Is there a gap in a qubit chain with the move 001 ↔ 100?

Each site of an infinite chain has the states |0⟩, |1⟩, and H = Σhᵢ, where hᵢ acts on 3 consecutive sites as P₁ + P₂, with orthogonal projectors on
P₁: 2|001⟩ − |100⟩
P₂: the span of |011⟩, |110⟩
Bound Δ, the infimum of the positive spectrum over all finite defects and domain walls between zero-energy states.

All bounds are rounded outwards (lower ones down, upper ones up). The percentage width comes from the printed bounds, as does the percentage after “at least”, which is rounded down.

The moves conserve the count N(1). Up to period 3, the repeating patterns on which no term acts are 0, 1 and 01.

Upper bounds. H maps a finite defect in such patterns only to other shapes and positions of it, and any positive level among these is at least Δ (z is the Bloch phase per step, tried at ±1). A search of hundreds of defects for low levels gave these examples:
- …111 00 111… only hops, in steps of 1. On it 5H = 15 − 2z − 2z⁻¹. At z = 1 this is 11/5.
- …000 1 000… only hops, in steps of 2. On it 5H = 5 − 2z − 2z⁻¹. At z = 1 this is 1/5.

On 4 sites, h₁+h₂ splits the strings on which it acts into connected classes:
0001 0100 (and 1 more with this spectrum): [[4,−2], [−2,1]]/5, eigenvalues 0, 1
0011 1001 1100: [[9,−2,0], [−2,5,−2], [0,−2,6]]/5, eigenvalues 3/5, 7/5, 2
0110: 2
0111 (and 3 more with this spectrum): 1

On 5 sites, h₁+h₂+h₃ has these classes:
00001 00100 10000 (and 1 more with this spectrum): [[4,−2,0], [−2,5,−2], [0,−2,1]]/5, eigenvalues 0, 3/5, 7/5
00010 01000: [[4,−2], [−2,1]]/5, eigenvalues 0, 1
00011 01001 01100: [[9,−2,0], [−2,5,−2], [0,−2,11]]/5, characteristic polynomial 25x³ − 125x² + 191x − 83, eigenvalues 0.740, 1.91, 2.35
00110 10010 11000: [[14,−2,0], [−2,5,−2], [0,−2,6]]/5, characteristic polynomial 25x³ − 125x² + 176x − 68, eigenvalues 0.640, 1.47, 2.89
00111 10011 11001 11100: [[9,−2,0,0], [−2,10,−2,0], [0,−2,10,−2], [0,0,−2,6]]/5, characteristic polynomial (x − 1)(x − 2)(25x² − 100x + 92), eigenvalues 1, (10 − 2√2)/5, 2, (10 + 2√2)/5
01011 (and 5 more with this spectrum): 1
01101 (and 3 more with this spectrum): 2

A short certificate, checked exactly, is M = 0.31{h₁,h₂} + 0.69{h₂,h₃} + {h₁,h₃} + ΣᵢΣ_P aᵢ(P) Pᵢ ≥ 0, where h = ΣP:
projector | a₁, a₂, a₃ | 1 − Σa
P₁ | 0.39, 0.01, 0.42 | 0.18
P₂ | 0.6, 0.2, 0.02 | 0.18
The anticommutators have total weight 1 at each distance up to 2, as in H², and farther terms commute and have products ≥ 0. So the translates of M add up to at most H² − 0.18H, and Δ ≥ 0.18. On each class of connected states on which a term acts, M is
00001 00100 10000 (and 1 more with this spectrum): [[168,−244,80], [−244,358,−118], [80,−118,39]]/500, eigenvalues 0, 0.00283, 1.13
00010 01000: [[4,−2], [−2,1]]/500, eigenvalues 0, 1/100
00011 01001 01100: [[2830,−1252,276], [−1252,1397,−2248], [276,−2248,5450]]/2500, eigenvalues 0.00296, 1.22, 2.64
00110 10010 11000: [[10020,−1948,124], [−1948,463,−382], [124,−382,1815]]/2500, eigenvalues 0.00508, 0.752, 4.16
00111 10011 11001 11100: [[2520,−1948,124,0], [−1948,4273,−1624,276], [124,−1624,7207,−2248], [0,276,−2248,1400]]/2500, eigenvalues 0.238, 0.475, 1.97, 3.48
01011 (and 1 more with this spectrum): 1/50
01101: 71/50
01110 (and 1 more with this spectrum): 131/50
01111 (and 1 more with this spectrum): 3/5
10110: 8/5
10111 (and 1 more with this spectrum): 1/5

Lower bounds. Let εₘ be the least nonzero level of m consecutive terms with open ends. Terms more than 2 apart commute, so their products are ≥ 0, and ‖h‖ ≤ 1. Squaring the block and adding its translates, as Knabe did, then gives Δ ≥ (mεₘ − 2²)/(m − 2), which no length below makes positive. More flexibly, a semidefinite program makes Σᵢⱼhᵢhⱼ/(m − |i − j|) − γΣhᵢ/m + Y⊗1 − 1⊗Y ≥ 0 on the block, where Y acts on the excited states of m − 1 terms, within each class of strings that they connect. Over all translates Y cancels and only distant products are missing, so H² ≥ γH and Δ ≥ γ.
m | largest matrix | εₘ ≥ | in the class of | unknowns in Y | γ | seconds
3 | 4 | 3/5 | 00001 | 13 | 0.199999 | 0.07
4 | 6 | 0.4655 | 000011 | – | not run | 0.02
5 | 10 | 0.4343 | 0000001 | – | not run | 0.04
6 | 15 | 0.3751 | 00000011 | – | not run | 0.07
7 | 21 | 0.3527 | 000000001 | – | not run | 0.1
8 | 35 | 0.3218 | 0000000011 | – | not run | 0.2
9 | 56 | 0.3071 | 00000000001 | – | not run | 0.4

What mattered at m = 3. Each version of that inequality is limited by a worst block state (uncertified), whose products at distance 0, 1, … add up to about the best γ, in units of its energy. With Y = 0 it has 50, ≈0, 50% of its energy on successive terms (averaged over degenerate states), whereas Y forces equal shares.
version | % of its energy in the leading parts of h | products by distance | γ
Y = 0 | P₁: 100 | 1.000, ≈0, −1.200 | none
full | P₁: 100 | 1.000, ≈0, −0.800 | 0.199999

So 0.199999 ≤ Δ ≤ 1/5, a width of under 0.001% of the upper bound. The level ε₉ exceeds Δ by at least 53%.